15 strictly correlated electrons in a Gaussian dot

In the continuous plane, 15 electrons have a density ρ ∝ exp(−r²). Pairs at distance d repel with w = 1/d − 1/√(d² + 4). V is the least mean repulsion of any plan, a joint distribution of the 15 positions with density ρ.

Bounds on V are rounded outwards (lower ones down, upper ones up), and percentages come from the printed numbers unless stated otherwise.

A first bound uses only ∫r²ρ = 15·1 = 15. As Σ_{i<j} d² = 15Σ|r_i|² − |Σr_i|², the mean d² of the 105 pairs is at most (1/7)·15 ≈ 2.143, and since w is falling and convex in d², V is at least 105 times w at that d²: V ≥ 29.3.

Upper bounds. The mean number N(r) within r is 1, 2, … at r = 0.263, 0.378, 0.472, 0.557, 0.637, 0.715, 0.793, 0.873, 0.957, 1.05, 1.15, 1.27, 1.42, 1.65. Cut ρ into 1500 thin annuli of equal weight, deal them into 100 equally likely configurations, optimize each one's angles and rotate it at random. Placing electrons at N(r) = t, 1 + t, 2 + t, … for 0 < t < 1 gives V ≤ 55.248, the zigzag t, 2 − t, 2 + t, 4 − t, 4 + t, … gives 55.079, and annealing the deal gives 55.013 (7 s).

Lower bounds. Suppose w ≥ g = u(r) + u(r′) + Σ_{l≤L} K_l(r, r′) cos lθ at all radii and mutual angles θ, where each kernel K_l is positive semidefinite. Summed over all pairs and self-pairs, its term is a sum of squared multipole moments, which average at least those of ρ (zero for l > 0). So V ≥ 14∫ρu + ½∬ρρK₀ − ½Σ∫ρK_l(r, r). A semidefinite program finds g in 20 radial splines, and interval arithmetic checks it everywhere, lowering it slightly where needed. Gaps to the best plan are relative to its repulsion:
L | unknowns | V ≥ | gap | time | g at r = r′ = 0.83
0 | 210 | 29.180 | 47% | 4 s | 0.218
1 | 420 | 44.363 | 19% | 9 s | 0.417 + 0.310 cos θ
2 | 630 | 50.777 | 7.7% | 8 s | 0.556 + 0.508 cos θ + 0.170 cos 2θ
3 | 840 | 53.449 | 2.8% | 9 s | 0.650 + 0.652 cos θ + 0.285 cos 2θ + 0.093 cos 3θ
4 | 1050 | 54.483 | 0.96% | 9 s | 0.713 + 0.751 cos θ + 0.360 cos 2θ + 0.154 cos 3θ + 0.050 cos 4θ
6 | 1470 | 54.928 | 0.15% | 12 s | 0.773 + 0.849 cos θ + 0.442 cos 2θ + 0.218 cos 3θ + 0.098 cos 4θ + 0.037 cos 5θ + 0.009 cos 6θ
8 | 1890 | 54.932 | 0.15% | 15 s | 0.775 + 0.852 cos θ + 0.445 cos 2θ + 0.221 cos 3θ + 0.100 cos 4θ + 0.038 cos 5θ + 0.010 cos 6θ + 0.001 cos 7θ
Terms of g under 0.0005 in size are left out.

So 54.932 ≤ V ≤ 55.013. What follows is uncertified. In the best plan, multipole fluctuations account for 14% of the unrounded gap (l = 1), 8% (l = 2), 3% (l = 3) and 3% (l = 4). The rest is any other l, w − g on the plan's pairs, and discretization.

The bound's derivative approximates the Kantorovich potential v = δV/δρ; a trap −v would balance the repulsion. The last three columns are averages over the best plan, for an electron at r and for the count within r:
r | N(r) | ρ | v − v(2.1) | outward force | distance to nearest neighbour | count's variance
0.12 | 0.21 | 4.7 | 11.4 | 2.9 | 0.46 | 0.2
0.2 | 0.59 | 4.6 | 11.2 | 4.1 | 0.46 | 0.2
0.39 | 2.12 | 4.1 | 10.2 | 6.8 | 0.49 | 0.3
0.53 | 3.67 | 3.6 | 9.20 | 7.9 | 0.51 | 0.2
0.65 | 5.17 | 3.1 | 8.21 | 8.5 | 0.54 | 0.2
0.77 | 6.71 | 2.6 | 7.16 | 8.8 | 0.56 | 0.3
0.89 | 8.21 | 2.2 | 6.10 | 8.7 | 0.60 | 0.3
1 | 9.48 | 1.8 | 5.17 | 8.1 | 0.63 | 0.5
1.2 | 11.45 | 1.1 | 3.67 | 6.8 | 0.73 | 0.3
1.4 | 12.89 | 0.67 | 2.46 | 5.3 | 0.79 | 0.5
1.8 | 14.41 | 0.19 | 0.792 | 3.2 | 1.1 | 0.2
2.1 | 14.82 | 0.058 | 0 | 2.2 | 1.3 | 0.1

How closely the rounded series for g follow w at r = r′ = 0.83:
θ | w | L = 1 | L = 2 | L = 4 | L = 8
15° | 4.118 | 0.716 | 1.194 | 1.884 | 2.199
30° | 1.839 | 0.685 | 1.081 | 1.518 | 1.642
45° | 1.098 | 0.636 | 0.915 | 1.085 | 1.095
60° | 0.743 | 0.572 | 0.725 | 0.730 | 0.737
75° | 0.543 | 0.497 | 0.540 | 0.512 | 0.540
90° | 0.421 | 0.417 | 0.386 | 0.403 | 0.420
105° | 0.342 | 0.337 | 0.277 | 0.341 | 0.340
120° | 0.290 | 0.262 | 0.217 | 0.287 | 0.288
150° | 0.234 | 0.149 | 0.201 | 0.218 | 0.233
180° | 0.218 | 0.107 | 0.218 | 0.218 | 0.218

Each program's dual is a relaxed pair distribution. In any plan 15 + 2⟨Σ_{i<j} cos lθ⟩ is a mean square, but these distributions need to keep it nonnegative only for l ≤ L:
l | L = 1 | L = 2 | L = 4 | L = 8 | plan
1 | 0.1 | 0.3 | 0.2 | 0.04 | 0.2
2 | −186 | 0.7 | 1.6 | 1.8 | 1.7
3 | 54 | −173 | 0.3 | 1.2 | 1.9
4 | 201 | 70 | 8 | 1.4 | 0.4
5 | −46 | 29 | −117 | 16 | 24
6 | −147 | 164 | 92 | 3 | 3.0